Bosons with three-body repulsion on the tetragonal lattice at filling 1

Each site of the infinite tetragonal lattice (square layers directly above one another) holds any number of bosons, n = b†b. A site has 4 in-plane bonds and 2 interlayer bonds.
H = −Σ_in-plane K_ij − ½ Σ_interlayer K_ij + Σ u_i, with K_ij = b_i†b_j + h.c. and u = −5n(n − 1) + (40/3)n(n − 1)(n − 2).
Bound e, the lowest energy per site at mean density ⟨n⟩ = 1.

Bounds and percentage ranges are rounded outwards (lower ends down, upper ends up), and the tail's coefficients down. Gaps and other percentages come from the printed numbers.

Anderson's bound writes H as a sum of overlapping cluster Hamiltonians h, each at least its lowest level. A chemical potential handles the density: replacing u by v = u + 5n shifts e by 5. Each h conserves N = Σ n, so small N can be diagonalized (levels at or near the minimum are rounded down, to certified floors). For the tail of large N, h is bounded by a sum of one-site floors, since ±K_ij ≤ n_i + n_j.
An in-plane bond has h = −K₁₂ + 0.2(v₁ + v₂). On |1, 1⟩, |2, 0⟩ (symmetrized) it is [2, −2; −2, 0]. For N = 0…4 the lowest levels are 0, 0, −1.2361, −1.211, −0.814. For whole n the floor is (8/3)n³ − 9n² + (19/3)n ≥ 10n − 22 on each end, so h ≥ 10N − 44, which is at least 6 from N = 5 on.
An interlayer bond has 1/2 times the h of an in-plane bond.
So e ≥ −5 + 2 × (−1.2361) − 0.6181 ≥ −8.091.

For the star of bonds around a site, let h be 0.49u + 3.23n at the centre, plus the mean of 0.4u + 2.68n − 2K over its 4 in-plane neighbours, plus the mean of 0.11u + 0.68n − 0.5K over its 2 interlayer neighbours. For N = 0…10 the lowest levels are 0, 0.201, −0.068, −0.149, −0.295, −0.364, −0.424, −0.437, −0.429, −0.37, −0.273, and none is below −0.089 from there to N = 15. For whole n the floor is (98/15)n³ − 22.05n² + 16.246n ≥ 5n − 13.442 on the centre, (4/3)n³ − 4.5n² + 3.3366n ≥ 5n − 10.661 on each of 4 tips and (11/15)n³ − 2.475n² + 1.8316n ≥ 5n − 11.9802 on each of 2 tips, so h ≥ 5N − 80.0464, which is at least −0.0464 from N = 16 on. The stars add up to H with u replaced by u + 6.59n, so e ≥ −6.59 − 0.437 ≥ −7.027.

Trial states bound e from above. The best Gutzwiller product of one-site states that was found has probabilities P(0), P(1), … ≈ 0.339, 0.326, 0.332, 0.003, <0.001, … with |⟨b⟩| = 0.86. From its unrounded amplitudes, on-site energy −3.146 and hopping −3.664 give e ≤ −6.810. Products of clusters of 2 sites, holding 1/4 of the in-plane bonds, give −6.824. Those of 4 sites, holding 1/2 of the in-plane bonds, give −6.839.

In the table, a cluster's bonds first have equal weights within a class, each with its share of its ends. Then each u, n and bond gets its own weight. The chemical potential is optimized for every entry. Sectors up to the listed N are certified one by one, on symmetric states, which hold the lowest level by Perron–Frobenius. Gaps from the reweighted bounds to −6.839 are relative to T = 3.69, the size of the hopping energy in the cluster product.
clusters | sites | N ≤ | states in the largest sector | e ≥ (equal) | e ≥ (reweighted) | gap | seconds
bonds | 2, 2 | 24 | 13 | −8.091 | −8.091 | 34% | 0.1
4-rings | 4, 4 | 10 | 76 | −7.279 | −7.273 | 12% | 0.1
stars | 7 | 17 | 5104 | −7.028 | −7.027 | 5.1% | 2

For the stars, leaving the weights of n or of u unoptimized gives −7.027 or −7.027. With all weights free, also making equivalent sites agree on every P(n) up to n = 4 gives −7.026. At the reweighted optimum (−7.027) the 7-site cluster has N = 7, and P(n) ≈ 0.336, 0.332, 0.329, 0.003, <0.001, … on a site of degree 6, against 0.339, 0.326, 0.332, 0.003, <0.001, … in the cluster product. Thus −7.026 ≤ e ≤ −6.839, and the Gutzwiller bound is too high by 0.78% to 5.9% of T.

With the hopping scaled by s, using reweighted stars:
s | e ≥ | Gutzwiller e ≤ | its largest |⟨b⟩|
1/4 | −5.065 | −4.999 | 0
1/2 | −5.387 | −5.228 | 0.67
3/4 | −6.103 | −5.939 | 0.81
5/4 | −8.032 | −7.756 | 0.88
3/2 | −9.078 | −8.747 | 0.90
2 | −11.246 | −10.812 | 0.92
As e is concave in s, the true hopping energy at s = 1 is at least (−11.246 + 6.839)/1 = −4.407 and at most (−6.839 + 6.103)/0.25 = −2.944.